6 repelling beads joined by 9 springs into a prism over a 3-gon

Classical beads a to f move in a plane. Each of the springs ab, ac, ae, bc, bf, cd, de, df, ef has the energy r²/2, and each of the 15 pairs of beads adds 1/r³, r being their distance. Springs can cross. Enclose the lowest energy E₀.

Bounds are rounded outwards (lower ones down, upper ones up), the best c down, and energies in other dimensions up. Unless stated otherwise, gaps come from the printed bounds.

For any w > 0, 1/r³ ≥ m(w) − wr²/2 with m = (5/2)(w/3)^(3/5), and equality at w = 3/r⁵. Giving each pair a weight w leaves Σ m(w) plus a quadratic form in the positions, with the matrix Ω = L − L(w), where L is the springs' graph Laplacian and L(w) that of the weights. So Ω ⪰ 0 proves E₀ ≥ Σ m(w).

Equal weights. The degrees are 3, 3, 3, 3, 3, 3, and det(λ − L) = λ(λ − 2)(λ − 3)²(λ − 5)². Its lowest nonzero root, 2, must cover the eigenvalue 6w of L(w), so w = 0.3333 (rounded down) and E₀ ≥ 10.03.

Paths. There are 9, 6 pairs at graph distances D = 1, 2. Try w = c/D⁵. By Cauchy–Schwarz a pair's r² is at most D times the sum of r² along a shortest path, so it loads each spring there by c/D⁴, shared equally among such paths. The loads, divided by c, are
ae bf cd: 1 + 2/16 = 1.125
ab ac bc de df ef: 1 + 1/16 = 1.0625
Loads up to 1 keep Ω ⪰ 0, so c ≈ 0.8889. The unrounded c gives m ≈ 1.2050, 0.1506 and E₀ ≥ 11.74. Testing Ω directly allows c = 0.9411, for 12.15.

Free weights. E is convex in the Gram matrix of the beads, so its minimum in 5 dimensions is easy to find, and its unrounded distances give the best w, here rounded down.
pairs | D | r | w | m | r in 2D
ab ac bc de df ef | 1 | 1.284 | 0.86 | 1.1813 | 1.10–1.88
ae bf cd | 1 | 1.330 | 0.721 | 1.0627 | 1.39–1.49
ad af bd be ce cf | 2 | 1.848 | 0.139 | 0.3958 | 1.15–2.33
Ω has the diagonal 0.281, 0.281, 0.281, 0.281, 0.281, 0.281, and exact elimination finds only the positive pivots 0.281, 0.211, 0.003, 0.004, 0.003. So E₀ ≥ 12.65. Weights of 14 digits (<0.01 s) give 12.65, and with the best of 150 descents in 2D,
12.65 ≤ E₀ ≤ 14.46.

Relative to the upper bound, the gap is 31% with equal weights, 19% with paths, 16% with the best c and 13% with free weights. The relaxed optimum spans 3 dimensions (numerically), with Σx² = 2.65, 1.65, 1.65 along its principal axes. The trial has Σx² = 3.94, 2.87. Of the gap, from unrounded values, 0.9% is the quadratic form Ω, and the tangents lose 99.1%, led by the rows of ad (50.7%), ab (43.6%) and ae (4.8%). The best energies found in 1D (23.21) and in 3D (12.66) obey the same bound.